Tangent bounds for a 3D quantum dot with 15 electrons (9 up, 6 down) at coupling 1/4

In the 3D continuum and in oscillator units, 15 electrons (9 up, 6 down) have H = Σ (pᵢ² + rᵢ²)/2 + Σ 1/(4rᵢⱼ), with 105 pairs. Bound the lowest energy E.

Final and intermediate bounds are rounded outwards (lower ones down, upper ones up), with their coefficients rounded in the safe direction. Gaps come from the printed bounds.

1. No repulsion. The shells hold 1, 3, 5 up and 1, 3, 2 down, with 20 quanta in all, so E ≥ 20 + 45/2 = 42.5.

2. One tangent. 1/r is convex in r², so 1/r ≥ 3/(2d) − r²/(2d³) for any d > 0, which leaves a solvable oscillator. The sum of rᵢⱼ² is the particle number times the sum of squared distances from the centre of mass, so only the relative modes soften, to a frequency Ω. Here Ω² = 1 − 3.75/d³ and the constant is 39.375/d. Filling shells, the relative modes give at least 41Ω. At and near the optimized d:
d = 2.3: Ω = √(1 − 3.75/2.3³) ≥ 0.8317 and E ≥ 3/2 + 41·0.8317 + 39.375/2.3 ≥ 52.719
d = 2.6: Ω = √(1 − 3.75/2.6³) ≥ 0.8869 and E ≥ 3/2 + 41·0.8869 + 39.375/2.6 ≥ 53.007
d = 3.2: Ω = √(1 − 3.75/3.2³) ≥ 0.9410 and E ≥ 3/2 + 41·0.9410 + 39.375/3.2 ≥ 52.385

3. Onsager's smearing. Smear each electron over a ball of radius 0.41R, which can only lower the repulsion, and add an opposite ball of charge 15 and radius R at their centre of mass. The field's energy is positive, a ball's own is 0.6Q²/radius, and the big one's potential at a distance s is at least 15(3R² − s²)/(2R³). So Σ 1/rᵢⱼ ≥ C/R − Σ rᵢⱼ²/(2R³), with C = 1.5·15² − 0.3·15²·0.41² − 0.6·15² − 0.6·15/0.41 ≥ 169.2, where step 2 had 157.5.
R = 2.5: Ω = √(1 − 3.75/2.5³) ≥ 0.8717 and E ≥ 3/2 + 41·0.8717 + 42.3/2.5 ≥ 54.159

4. A determinant. Fill the unit oscillator's orbitals, labelled by Cartesian quanta: (0,0,0) (1,0,0) (0,1,0) (0,0,1) (1,1,0) (1,0,1) (0,2,0) (0,1,1) (0,0,2) for spin up; (0,0,0) (1,0,0) (0,1,0) (0,0,1) (1,1,0) (1,0,1) for spin down. The pair distribution follows from the form factors ⟨a|e^(ik·r)|b⟩, quoted without e^(−x/2), where x = k²/2. Each mode contributes the Laguerre polynomial Lₙ(y) on the diagonal, and the squared modulus (m!/n!)y^(n−m)[Lₘ^(n−m)(y)]² between m < n quanta, with y half the square of that component of k.
Averaged over directions, the square of the diagonal form factors' sum is 225 − 200x + 908x²/15 − 752x³/105 + 32x⁴/105.
Exchange removes the sum of all squared moduli, 9 + 61x²/15 − 24x³/35 + 8x⁴/45 (spin up) and 6 + 5x²/3 + 8x⁴/315 (spin down).
Halving the rest, Σ⟨e^(ik·rᵢⱼ)⟩ = (105 − 100x + 27.4x² − 68x³/21 + 16x⁴/315)e^(−x). By Fourier transformation, xʲe^(−x) adds to ⟨rˢ⟩ the Gaussian's value times (−s/2)(1 − s/2)…(j − 1 − s/2).
In Σ⟨1/rᵢⱼ⟩ the powers of x count as 1, 1/2, 3/4, 15/8, … times √(2/π), which gives (105 − 50 + 20.55 − 85/14 + 1/3)·√(2/π) ≤ 55.702.
No particle can lose a quantum, so the centre of mass is in its ground state, and the relative motion has the oscillator energy 20 + 21 = 41, half of it kinetic.

5. The upper bound. Stretching only the relative coordinates by t gives ⟨H⟩ ≤ 3/2 + 41/(2t²) + 41t²/2 + 13.926/t. At t = 1.08, E ≤ 55.882.

Result: 54.159 ≤ E ≤ 55.882. Relative to the trial energy's rise above step 1, 13.382, the gaps are 21.5% (one tangent) and 12.9% (Onsager). The trial state's pairs have an rms distance of 1.08·√(15·41/105) ≈ 2.61 and a mean 1/r of 0.491, where step 2's tangent at d = 2.6 credits them with 0.383.

The smearing and the same determinant at other couplings, with gaps relative to the upper bound's rise above 85/2:
Coupling 0.05: 44.8979 ≤ 3/2 + 41·√(1 − 0.75/2.37³) + 8.46/2.37 ≤ E ≤ 3/2 + (41/2)(1.017² + 1/1.017²) + 2.7851/1.017 ≤ 45.2619, a gap of 13.2%
Coupling 0.15: 49.592 ≤ 3/2 + 41·√(1 − 2.25/2.44³) + 25.38/2.44 ≤ E ≤ 3/2 + (41/2)(1.05² + 1/1.05²) + 8.3553/1.05 ≤ 50.653, a gap of 13.0%
Coupling 0.375: 59.712 ≤ 3/2 + 41·√(1 − 5.625/2.6³) + 63.45/2.6 ≤ E ≤ 3/2 + (41/2)(1.12² + 1/1.12²) + 20.88825/1.12 ≤ 62.208, a gap of 12.7%
Coupling 0.625: 70.337 ≤ 3/2 + 41·√(1 − 9.375/2.7³) + 105.75/2.7 ≤ E ≤ 3/2 + (41/2)(1.2² + 1/1.2²) + 34.81375/1.2 ≤ 74.268, a gap of 12.4%
Coupling 1.25: 94.72 ≤ 3/2 + 41·√(1 − 18.75/3.05³) + 211.5/3.05 ≤ E ≤ 3/2 + (41/2)(1.35² + 1/1.35²) + 69.6275/1.35 ≤ 101.69, a gap of 11.8%